Density-matrix bounds for triplet dichlorocarbene (CCl₂) as Cl1–C–Cl2 bends, (8e, 7o)

The model geometry, chosen for the triplet, is C2v, with these bond lengths in Å: each C–Cl 1.68. Angle: Cl1–C–Cl2 128°. From there the angle Cl1–C–Cl2 is set to θ = 90°, 105°, 120°, 135°, 150°, 165° and 180°. At each point H is the Coulomb Hamiltonian of 8 electrons in the 7 natural orbitals of a ³B₁ CASSCF/cc-pVDZ solution, with 16 inner orbitals (6 a₁, 2 a₂, 2 b₁, 6 b₂) kept full. This finite model is defined by its integrals in double precision, and its lower bounds say nothing about the continuum.

Orbitals at 135° (C2v labels; main atomic weights):
1 (a₁): in-plane π(C–Cl); Cl 3p 88%, C 2p 9%
2 (a₁): σ(C–Cl); Cl 3p 52%, C 2s 39%
3 (b₂): σ(C–Cl); Cl 3p 62%, C 2p 36%
4 (a₁): on C; C 2p 57%, C 2s 27%
5 (b₁): C 2pπ
6 (a₁): σ*(C–Cl); Cl 3p 41%, C 2p 26%, C 2s 25%
7 (b₂): σ*(C–Cl); C 2p 51%, Cl 3p 34%

E(θ) is H's lowest triplet eigenvalue, in millihartree (mEh) from −956.760 hartree. The correlation energy will mean its depth below Φ, the high-spin determinant of these orbitals with most weight in that state. How do the lower bounds hold up along this path, and what do they prove about its shape?

Energy bounds are rounded outwards (lower ones down, upper ones up). The gaps and percentages that follow come from the printed numbers.

⟨H⟩ is linear in the one- and two-electron density matrices (the moments), so its minimum under conditions that every state obeys is a lower bound, here certified in interval arithmetic. The minimizing moments are called the optimum. With annihilators a, occupations n = a†a and their total N, ⟨B†B⟩ ≥ 0 for any linear combination B of monomials aa (D), a†a† (Q) or a†a (G). For aaa (T1) or a†aa (T2), the three-electron terms cancel in ⟨B†B + BB†⟩ ≥ 0. With S_z = S = 1, the sum rules are ⟨X(N↑ − 5)⟩ = ⟨X(N↓ − 3)⟩ = ⟨XS₊⟩ = 0 for X = 1 or a†a.

Full CI gives the trial state Ψ (³B₁), which is numerically exact, so the gaps below are the lower bounds' own slack.
θ | natural occupations | weight of Φ | correlation energy | E ≤
90° | 2.00 1.98 1.97 1.00 1.00 0.03 0.03 | 0.97 | 44.1 | 33.739
105° | 2.00 1.98 1.97 1.00 1.00 0.03 0.03 | 0.97 | 43.1 | −24.287
120° | 1.99 1.98 1.97 1.00 1.00 0.03 0.02 | 0.97 | 43.1 | −44.005
135° | 1.99 1.97 1.97 1.00 1.00 0.03 0.02 | 0.97 | 44.0 | −44.058
150° | 1.99 1.97 1.97 1.00 1.00 0.04 0.02 | 0.96 | 46.1 | −31.877
165° | 2.00 1.97 1.96 1.00 1.00 0.05 0.02 | 0.96 | 50.6 | −12.456
180° | 1.99 1.97 1.95 1.00 1.00 0.06 0.02 | 0.94 | 58.4 | 1.200

Lower bounds, with each gap as a share of the correlation energy:
θ | DQ | DQG | DQG+T1 | DQG+T1+T2
90° | −72.1 (240%) | 30.35 (7.7%) | 33.009 (1.7%) | 33.674 (0.15%)
105° | −128.9 (243%) | −27.57 (7.6%) | −25.006 (1.7%) | −24.352 (0.15%)
120° | −148.3 (242%) | −47.28 (7.6%) | −44.752 (1.7%) | −44.072 (0.16%)
135° | −148.8 (238%) | −47.39 (7.6%) | −44.847 (1.8%) | −44.125 (0.15%)
150° | −137.2 (228%) | −35.28 (7.4%) | −32.701 (1.8%) | −31.942 (0.14%)
165° | −117.1 (207%) | −15.84 (6.7%) | −13.305 (1.7%) | −12.520 (0.13%)
180° | −99.7 (173%) | −2.66 (6.6%) | 0.365 (1.4%) | 1.140 (0.10%)
mean seconds | 0.2 | 0.3 | 0.6 | 3.9

Next is the DQG optimum, uncertified. An eigenvalue is the least value of a condition's mean square over B with coefficients of norm 1 (– if above −10⁻⁵).
θ | DQG gap | largest difference from Ψ's occupations | T1 eigenvalue | T2 eigenvalue | gap closed by T1
90° | 3.389 | 0.0040 | −0.0038 | −0.0069 | 78%
105° | 3.283 | 0.0039 | −0.0034 | −0.0065 | 78%
120° | 3.275 | 0.0031 | −0.0032 | −0.0058 | 77%
135° | 3.332 | 0.0033 | −0.0033 | −0.0061 | 76%
150° | 3.403 | 0.0038 | −0.0034 | −0.0065 | 76%
165° | 3.384 | 0.0047 | −0.0036 | −0.0067 | 75%
180° | 3.86 | 0.0070 | −0.0041 | −0.0074 | 78%

At 90°, Ψ has the leading weights |2221100⟩ 0.967, |2111111⟩ 0.0074, |2201120⟩ 0.0056 (digits are occupations of that point's natural orbitals, in order). The DQG optimum violates T1, for example on orbitals 2, 3 [σ(C–Cl)], 4 [on C] and 7 [σ*(C–Cl)]. Take B₁ = a₃↓a₃↑a₂↓, B₂ = a₇↑a₄↓a₂↓ and B₃ = a₇↓a₇↑a₂↓ (braces are anticommutators).
rounded mean of | Ψ | DQG
{B₁†, B₁} = n₂↓n₃↑n₃↓ + (1−n₂↓)(1−n₃↑)(1−n₃↓) = 1 − n₂↓ − n₃↑ − n₃↓ + n₂↓n₃↑ + n₂↓n₃↓ + n₃↑n₃↓ | 0.9692 | 0.9734
{B₂†, B₂} = n₂↓n₄↓n₇↑ + (1−n₂↓)(1−n₄↓)(1−n₇↑) | 0.0054 | 0.0030
{B₃†, B₃} = n₂↓n₇↑n₇↓ + (1−n₂↓)(1−n₇↑)(1−n₇↓) | 0.0046 | 0.0024
{B₁†, B₂} = [n₂↓ + (1−n₂↓)]a†₃↑a†₃↓a₇↑a₄↓ = a†₃↑a†₃↓a₇↑a₄↓ | 0.0273 | 0.0376
{B₁†, B₃} = [n₂↓ + (1−n₂↓)]a†₃↑a†₃↓a₇↓a₇↑ = a†₃↑a†₃↓a₇↓a₇↑ | −0.0380 | −0.0402
{B₂†, B₃} = −[n₂↓n₇↑ − (1−n₂↓)(1−n₇↑)]a†₄↓a₇↓ = (1 − n₂↓ − n₇↑)a†₄↓a₇↓ | 0.0016 | 0.0017
For B = B₁ − 8B₂ + 9B₃, the last column gives ⟨B†B + BB†⟩ = 0.9734 + 64×0.0030 + 81×0.0024 − 16×0.0376 − 18×0.0402 − 144×0.0017 = −0.2102, against 0.3362 in Ψ. Alone, this 3×3 block, the better of two tried, gives E ≥ 30.42, closing 2.1% of the gap.

At 135°, Ψ has the leading weights |2221100⟩ 0.968, |2111111⟩ 0.0074, |2021120⟩ 0.0044. The DQG optimum violates T1, for example on orbitals 1 [in-plane π(C–Cl)], 3 [σ(C–Cl)] and 4 [on C]. For B = a₄↓a₃↑a₁↓, {B†, B} = n₁↓n₃↑n₄↓ + (1−n₁↓)(1−n₃↑)(1−n₄↓) = 1 − n₁↓ − n₃↑ − n₄↓ + n₁↓n₃↑ + n₁↓n₄↓ + n₃↑n₄↓ has the mean 0.0005 in Ψ, but −0.0008 in that optimum. Alone, this inequality gives E ≥ −47.37, closing 0.6% of the gap.

That optimum also violates T2, for example on orbitals 5 [C 2pπ] and 7 [σ*(C–Cl)]. For B = a†₇↑a₅↓a₅↑, {B†, B} = n₅↑n₅↓(1−n₇↑) + (1−n₅↑)(1−n₅↓)n₇↑ = n₇↑ + n₅↑n₅↓ − n₅↑n₇↑ − n₅↓n₇↑ has the rounded mean 0.0000 in Ψ, but −0.0005 in that optimum. Alone, this inequality gains next to nothing.

At 180°, where the DQG gap is largest in mEh, Ψ has the leading weights |2221100⟩ 0.944, |2211110⟩ 0.026, |2111111⟩ 0.0089. The DQG optimum violates T1, for example on orbitals 1 [π(C–Cl)], 3 [σ(C–Cl)], 4 [C 2pπ] and 6 [σ*(C–Cl)]. Take B₁ = a₄↑a₃↓a₁↓ and B₂ = a₆↑a₄↓a₁↓.
rounded mean of | Ψ | DQG
{B₁†, B₁} = n₁↓n₃↓n₄↑ + (1−n₁↓)(1−n₃↓)(1−n₄↑) = 1 − n₁↓ − n₃↓ − n₄↑ + n₁↓n₃↓ + n₁↓n₄↑ + n₃↓n₄↑ | 0.9647 | 0.9660
{B₂†, B₂} = n₁↓n₄↓n₆↑ + (1−n₁↓)(1−n₄↓)(1−n₆↑) | 0.0065 | 0.0048
{B₁†, B₂} = [n₁↓ + (1−n₁↓)]a†₃↓a†₄↑a₆↑a₄↓ = a†₃↓a†₄↑a₆↑a₄↓ | −0.0777 | −0.0831
In the last column the cross term's size exceeds the Cauchy–Schwarz limit √(0.9660×0.0048) = 0.0681. For B = B₁ + 9B₂, ⟨B†B + BB†⟩ = 0.9660 + 81×0.0048 − 18×0.0831 = −0.1410, against 0.0926 in Ψ. Alone, this 2×2 block gives E ≥ −2.56, closing 2.6% of the gap.

That optimum also violates T2, for example on orbitals 3 [σ(C–Cl)], 4, 5 [C 2pπ] and 6 [σ*(C–Cl)]. Take B₁ = a†₅↑a₆↓a₅↓, B₂ = a†₄↑a₆↓a₄↓ and B₃ = a†₆↑a₆↓a₃↓.
rounded mean of | Ψ | DQG
{B₁†, B₁} = (1−n₅↑)n₅↓n₆↓ + n₅↑(1−n₅↓)(1−n₆↓) = n₅↑ − n₅↑n₅↓ − n₅↑n₆↓ + n₅↓n₆↓ | 0.9709 | 0.9724
{B₂†, B₂} = (1−n₄↑)n₄↓n₆↓ + n₄↑(1−n₄↓)(1−n₆↓) | 0.9679 | 0.9699
{B₃†, B₃} = n₃↓(1−n₆↑)n₆↓ + (1−n₃↓)n₆↑(1−n₆↓) | 0.0151 | 0.0109
{B₁†, B₂} = [n₆↓ + (1−n₆↓)]a†₄↑a†₅↓a₅↑a₄↓ = a†₄↑a†₅↓a₅↑a₄↓ | 0.0074 | 0.0083
{B₁†, B₃} = −[n₆↓ + (1−n₆↓)]a†₅↓a†₆↑a₅↑a₃↓ = −a†₅↓a†₆↑a₅↑a₃↓ | 0.0793 | 0.0843
{B₂†, B₃} = −[n₆↓ + (1−n₆↓)]a†₄↓a†₆↑a₄↑a₃↓ = −a†₄↓a†₆↑a₄↑a₃↓ | 0.0777 | 0.0831
For B = B₁ + B₂ − 9B₃, the last column gives ⟨B†B + BB†⟩ = 0.9724 + 0.9699 + 81×0.0109 + 2×0.0083 − 18×0.0843 − 18×0.0831 = −0.1714, against 0.3507 in Ψ. Alone, this 3×3 block gives E ≥ −2.56, closing 2.6% of the gap.

One point's lower bound and another's upper bound enclose E(180°) − E(135°), which the trial energies put at 45.258.
conditions | at least | at most | width over that
DQG | −2.66 − (−44.058) = 41.398 | 1.200 − (−47.39) = 48.59 | 16%
DQG+T1 | 0.365 − (−44.058) = 44.423 | 1.200 − (−44.847) = 46.047 | 3.6%
DQG+T1+T2 | 1.140 − (−44.058) = 45.198 | 1.200 − (−44.125) = 45.325 | 0.28%
Even the last rung cannot show that 135° is lower than 120°.